A triangle in the magnetic field B = 0.8

The vertices are (0, 0), (9, 0) and (2, 6). Bound the lowest eigenvalue λ₁ of the continuum (−i∇ − A)², with curl A = B and hard walls.

Bounds, including that on |A|, are rounded outwards (lower ones down, upper ones up). Percentages come from the printed bounds.

The flux is 0.8×27/2π = 3.44 quanta. Take A = B(−0.1x − 0.6y + 1.6, 0.4x + 0.1y − 1.5).

corner | A/B | squared
(0, 0) | (1.6, −1.5) | 4.81
(9, 0) | (0.7, 2.1) | 4.9
(2, 6) | (−2.2, −0.1) | 4.85

So |A| ≤ 2.22B, and by the triangle inequality no √λₙ moves faster than 2.22 per unit of B. If the bound so carried for level n exceeds Ritz value n − 1, Lehmann–Goerisch restores tight lower bounds below n. Each step thus spends at least one level. At B = 0, where Lehmann–Goerisch starts the chain from Liu's bound on a higher level, 0.88697 ≤ λ₁ ≤ 0.88698. Each row carries one bound to the next field, checks it against the Ritz value below it, and encloses λ₁ there.

at the old B | new B | carried bound | Ritz | λ₁
λ₂₉ ≥ 16.84 | 0.01 | (√16.84 − 0.0222)² ≥ 16.65 | λ₂₈ ≤ 16.21 | 0.8870 to 0.8871
λ₂₈ ≥ 16.05 | 0.015 | (√16.05 − 0.0111)² ≥ 15.96 | λ₂₇ ≤ 15.81 | 0.8870 to 0.8871
λ₂₆ ≥ 15.01 | 0.02 | (√15.01 − 0.0111)² ≥ 14.92 | λ₂₅ ≤ 14.54 | 0.8871 to 0.8872
λ₂₅ ≥ 14.37 | 0.025 | (√14.37 − 0.0111)² ≥ 14.28 | λ₂₄ ≤ 14.04 | 0.8871 to 0.8872
λ₂₄ ≥ 13.92 | 0.03 | (√13.92 − 0.0111)² ≥ 13.83 | λ₂₃ ≤ 13.71 | 0.8872 to 0.8873
λ₂₃ ≥ 13.49 | 0.04 | (√13.49 − 0.0222)² ≥ 13.32 | λ₂₂ ≤ 13.04 | 0.8875 to 0.8876
λ₂₁ ≥ 12.84 | 0.06 | (√12.84 − 0.0444)² ≥ 12.52 | λ₂₀ ≤ 12.33 | 0.8882 to 0.8883
λ₂₀ ≥ 12.22 | 0.095 | (√12.22 − 0.0777)² ≥ 11.68 | λ₁₉ ≤ 11.57 | 0.8901 to 0.8902
λ₁₉ ≥ 11.47 | 0.15 | (√11.47 − 0.1221)² ≥ 10.65 | λ₁₈ ≤ 10.54 | 0.8949 to 0.8950
λ₁₇ ≥ 10.33 | 0.17 | (√10.33 − 0.0444)² ≥ 10.04 | λ₁₆ ≤ 9.939 | 0.8972 to 0.8973
λ₁₆ ≥ 9.876 | 0.185 | (√9.876 − 0.0333)² ≥ 9.667 | λ₁₅ ≤ 9.626 | 0.8990 to 0.8991
λ₁₅ ≥ 9.536 | 0.225 | (√9.536 − 0.0888)² ≥ 8.995 | λ₁₄ ≤ 8.898 | 0.9048 to 0.9049
λ₁₄ ≥ 8.869 | 0.265 | (√8.869 − 0.0888)² ≥ 8.347 | λ₁₃ ≤ 8.270 | 0.9117 to 0.9118
λ₁₃ ≥ 8.255 | 0.315 | (√8.255 − 0.111)² ≥ 7.629 | λ₁₂ ≤ 7.560 | 0.9219 to 0.9220
λ₁₂ ≥ 7.533 | 0.34 | (√7.533 − 0.0555)² ≥ 7.231 | λ₁₁ ≤ 7.189 | 0.9277 to 0.9278
λ₁₁ ≥ 7.173 | 0.39 | (√7.173 − 0.111)² ≥ 6.590 | λ₁₀ ≤ 6.521 | 0.9404 to 0.9405
λ₁₀ ≥ 6.515 | 0.42 | (√6.515 − 0.0666)² ≥ 6.179 | λ₉ ≤ 6.142 | 0.9489 to 0.9490
λ₉ ≥ 6.131 | 0.49 | (√6.131 − 0.1554)² ≥ 5.385 | λ₈ ≤ 5.336 | 0.9709 to 0.9710
λ₈ ≥ 5.329 | 0.52 | (√5.329 − 0.0666)² ≥ 5.025 | λ₇ ≤ 4.980 | 0.9814 to 0.9815
λ₇ ≥ 4.977 | 0.595 | (√4.977 − 0.1665)² ≥ 4.261 | λ₆ ≤ 4.231 | 1.010 to 1.011
λ₆ ≥ 4.227 | 0.66 | (√4.227 − 0.1443)² ≥ 3.654 | λ₅ ≤ 3.610 | 1.037 to 1.038
λ₅ ≥ 3.608 | 0.71 | (√3.608 − 0.111)² ≥ 3.198 | λ₄ ≤ 3.152 | 1.060 to 1.061
λ₄ ≥ 3.150 | 0.8 | (√3.150 − 0.1998)² ≥ 2.480 | λ₃ ≤ 2.370 | 1.10567 to 1.10568

After 23 steps with 651 quintic functions (6.6 s), 1.10567 ≤ λ₁ ≤ 1.10568, a width of 0.0046% of the magnetic shift, which is about 1.10568 − 0.88697 = 0.21871. Also 1.688 ≤ λ₂ ≤ 1.689 and 2.369 ≤ λ₃ ≤ 2.370. The Landau bound λ₁ ≥ B reaches 72% of λ₁, and the diamagnetic bound, which is the field-free 0.88697, reaches 80%. Uncertified, the field-free state has the position covariance C ≈ [0.945, −0.125; −0.125, 0.689], so its shift B² det C/tr C ≈ 0.249 in the best linear gauge is 1.14 times the true one.